5 fermions (3 up, 2 down) with linear attraction and Coulomb repulsion in 2D

In the 2D continuum (ħ = 1), 5 fermions (3 up, 2 down) have H = Σ pᵢ²/2 + Σ (1/(4rᵢⱼ) + rᵢⱼ), with 10 pairs. Bound the lowest energy E at zero total momentum.

Final and intermediate bounds are rounded outwards (lower ones down, upper ones up), with their coefficients rounded in the safe direction. Gaps come from the printed numbers.

1. Hall and Post's identity. At zero total momentum Σ pᵢ² = Σ (pᵢ − pⱼ)²/5, so H is 2/5 of a sum over pairs of h = −∇² + 5/(8r) + 5r/2. Total spin at least 1/2 makes at least 3·5·3/8 + 3/8 = 6 of the 10 pairs triplets on average, and those are odd in r. Odd levels lie higher, so that least number is the worst case.

2. A Coulomb envelope. Positive powers of r are convex in 1/r, so they lie above their tangents, and −∇² − g/r ≥ −g²/(2ℓ + 1)² at angular momentum ℓ.
Touching at r = 0.73, h ≥ −∇² + 3.65 − 0.70725/r ≥ 3.65 − 0.70725²/1 ≥ 3.1497 for even pairs.
Touching at r = 1.3, h ≥ −∇² + 6.5 − 3.6/r ≥ 6.5 − 3.6²/9 = 5.06 for odd pairs.
So E ≥ 1.6·3.1497 + 2.4·5.06 ≥ 17.183.

3. Local energies. If φu > 0 and Q = r(h − ε)(φu)/φ ≥ 0, then h ≥ ε at that angular momentum, by Barta's inequality. The polynomial u is the series solution of Q = 0, cut off and rounded down.
Even pairs are lowest at ℓ = 0.
ε = 3.6, φ = exp(−1.2r): Q = −ru″ − (1 − 2.4r)u′ + (1.825 − 5.04r + 2.5r²)u.
Then u = 1 + 1.8r gives Q ≥ 0.025 + 2.56r − 6.58r² + 4.5r³ ≥ 0, as 6.58² ≤ 4·2.56·4.5.
ε = 4.01, φ = exp(−2r): Q = −ru″ − (1 − 4r)u′ + (2.625 − 8.01r + 2.5r²)u.
Then u = 1 + 2.625r + 2.345r² gives Q ≥ 0.000625r + 6.3893r² − 12.221r³ + 5.8625r⁴ ≥ 0, as 12.221² ≤ 4·6.3893·5.8625.
ε = 4.11, φ = exp(−2.4r): Q = −ru″ − (1 − 4.8r)u′ + (3.025 − 9.87r + 2.5r²)u.
Then u = 1 + 3.02r + 3.44r² + 1.79r³ gives Q ≥ 0.005 + 0.0015r + 0.0126r² + 4.787r³ − 9.068r⁴ + 4.475r⁵ ≥ 0, as 9.068² ≤ 4·4.787·4.475.
Odd pairs are lowest at ℓ = 1.
ε = 5.3, φ = r·exp(−1.6r): Q = −ru″ − (3 − 3.2r)u′ + (5.425 − 7.86r + 2.5r²)u.
Then u = 1 + 1.8r gives Q ≥ 0.025 + 7.66r − 11.7r² + 4.5r³ ≥ 0, as 11.7² ≤ 4·7.66·4.5.
ε = 5.63, φ = r·exp(−2.5r): Q = −ru″ − (3 − 5r)u′ + (8.125 − 11.88r + 2.5r²)u.
Then u = 1 + 2.70r + 2.94r² + 1.58r³ gives Q ≥ 0.025 + 0.0375r + 0.0115r² + 8.360r³ − 11.43r⁴ + 3.95r⁵ ≥ 0, as 11.43² ≤ 4·8.360·3.95.
ε = 5.70, φ = r·exp(−2.9r): Q = −ru″ − (3 − 5.8r)u′ + (9.325 − 14.11r + 2.5r²)u.
Then u = 1 + 3.10r + 4.09r² + 2.95r³ + 1.20r⁴ gives Q ≥ 0.025 + 0.0575r + 0.09225r² + 0.07885r³ + 7.630r⁴ − 9.557r⁵ + 3r⁶ ≥ 0, as 9.557² ≤ 4·7.630·3.
The first polynomials give E ≥ 1.6·3.6 + 2.4·5.3 = 18.48, and the last E ≥ 1.6·4.11 + 2.4·5.70 = 20.256.

4. A trial state. Fill the unit oscillator's orbitals, labelled by right and left circular quanta: (0,0) (1,0) (0,1) for spin up; (0,0) (1,0) for spin down. The pair distribution follows from the form factors ⟨a|e^(ik·r)|b⟩, quoted without e^(−x/2), where x = k²/2. Each mode contributes the Laguerre polynomial Lₙ(y) on the diagonal, and the squared modulus (m!/n!)y^(n−m)[Lₘ^(n−m)(y)]² between m < n quanta, with y = x/2. The squared form factors between different orbitals are x/2 for (0,0)(1,0), (0,0)(0,1); x²/4 for (1,0)(0,1).
The diagonal form factors sum to 5 − 3x/2, whose square is 25 − 15x + 9x²/4.
Exchange removes the sum of all squared moduli, 3 + x² (spin up) and 2 + x²/4 (spin down).
Halving the rest, Σ⟨e^(ik·rᵢⱼ)⟩ = (10 − 15x/2 + x²/2)e^(−x). By Fourier transformation, xʲe^(−x) adds to ⟨rˢ⟩ the Gaussian's value times (−s/2)(1 − s/2)…(j − 1 − s/2).
In Σ⟨1/rᵢⱼ⟩ the powers of x count as 1, 1/2, 3/4 times √(π/2), which gives (10 − 15/4 + 3/8)·√(π/2) ≤ 8.3033.
In Σ⟨rᵢⱼ⟩ the powers of x count as 1, −1/2, −1/4 times √(π/2), which gives (10 + 15/4 − 1/8)·√(π/2) ≤ 17.077.
No particle can lose a quantum, so the centre of mass is in its ground state, and the relative motion has the oscillator energy 3 + 4 = 7, half of it kinetic.

5. The upper bound. Stretching that state by t gives ⟨H⟩ ≤ 7/(2t²) + 2.0759/t + 17.077t. At t = 0.8, E ≤ 21.726.

Result: 20.256 ≤ E ≤ 21.726. Relative to the trial state's kinetic energy, (7/2)/0.8² ≈ 5.47, the gaps are 83.1% (Coulomb envelope), 59.3% (first polynomial) and 26.9% (last polynomial). The pair's numerical solution, which guided each ε, would give 20.733 (uncertified).

Second case. 5 fermions (3 up, 2 down) have H = Σ pᵢ²/2 + Σ (1/(2rᵢⱼ) + rᵢⱼ), with 10 pairs.

1. Hall and Post's identity. At zero total momentum Σ pᵢ² = Σ (pᵢ − pⱼ)²/5, so H is 2/5 of a sum over pairs of h = −∇² + 5/(4r) + 5r/2. Total spin at least 1/2 makes at least 3·5·3/8 + 3/8 = 6 of the 10 pairs triplets on average, and those are odd in r.

2. A Coulomb envelope.
Touching at r = 0.86, h ≥ −∇² + 4.3 − 0.599/r ≥ 4.3 − 0.599²/1 ≥ 3.9411 for even pairs.
Touching at r = 1.35, h ≥ −∇² + 6.75 − 3.30625/r ≥ 6.75 − 3.30625²/9 ≥ 5.5354 for odd pairs.
So E ≥ 1.6·3.9411 + 2.4·5.5354 ≥ 19.590.

3. Local energies.
Even pairs are lowest at ℓ = 0.
ε = 4.5, φ = exp(−1.2r): Q = −ru″ − (1 − 2.4r)u′ + (2.45 − 5.94r + 2.5r²)u.
Then u = 1 + 2.45r gives Q ≥ 5.942r − 12.06r² + 6.125r³ ≥ 0, as 12.06² ≤ 4·5.942·6.125.
ε = 4.7, φ = exp(−1.7r): Q = −ru″ − (1 − 3.4r)u′ + (2.95 − 7.59r + 2.5r²)u.
Then u = 1 + 2.9r + 2.7r² gives Q ≥ 0.05 + 0.025r + 6.81r² − 13.3r³ + 6.75r⁴ ≥ 0, as 13.3² ≤ 4·6.81·6.75.
ε = 4.90, φ = exp(−2.2r): Q = −ru″ − (1 − 4.4r)u′ + (3.45 − 9.74r + 2.5r²)u.
Then u = 1 + 3.45r + 4.33r² + 2.43r³ gives Q ≥ 0.0225r + 0.0695r² + 6.910r³ − 12.85r⁴ + 6.075r⁵ ≥ 0, as 12.85² ≤ 4·6.910·6.075.
Odd pairs are lowest at ℓ = 1.
ε = 5.8, φ = r·exp(−1.6r): Q = −ru″ − (3 − 3.2r)u′ + (6.05 − 8.36r + 2.5r²)u.
Then u = 1 + 2.01r gives Q ≥ 0.02 + 10.23r − 14.31r² + 5.025r³ ≥ 0, as 14.31² ≤ 4·10.23·5.025.
ε = 6.11, φ = r·exp(−2.4r): Q = −ru″ − (3 − 4.8r)u′ + (8.45 − 11.87r + 2.5r²)u.
Then u = 1 + 2.816r + 3.180r² + 1.764r³ gives Q ≥ 0.002 + 0.002r + 0.01308r² + 9.6008r³ − 12.989r⁴ + 4.41r⁵ ≥ 0, as 12.989² ≤ 4·9.6008·4.41.
ε = 6.19, φ = r·exp(−2.8r): Q = −ru″ − (3 − 5.6r)u′ + (9.65 − 14.03r + 2.5r²)u.
Then u = 1 + 3.216r + 4.376r² + 3.241r³ + 1.348r⁴ gives Q ≥ 0.002 + 0.006r + 0.00412r² + 0.01717r³ + 8.6721r⁴ − 10.810r⁵ + 3.37r⁶ ≥ 0, as 10.810² ≤ 4·8.6721·3.37.
The first polynomials give E ≥ 1.6·4.5 + 2.4·5.8 = 21.12, and the last E ≥ 1.6·4.90 + 2.4·6.19 = 22.696.

4. A trial state. As in the last case.

5. The upper bound. Stretching that state by t gives ⟨H⟩ ≤ 7/(2t²) + 4.1517/t + 17.077t. At t = 0.85, E ≤ 24.245.

Result: 22.696 ≤ E ≤ 24.245. Relative to the trial state's kinetic energy, (7/2)/0.85² ≈ 4.84, the gaps are 96.2% (Coulomb envelope), 64.6% (first polynomial) and 32.0% (last polynomial). The pair's numerical solution would give 23.246 (uncertified).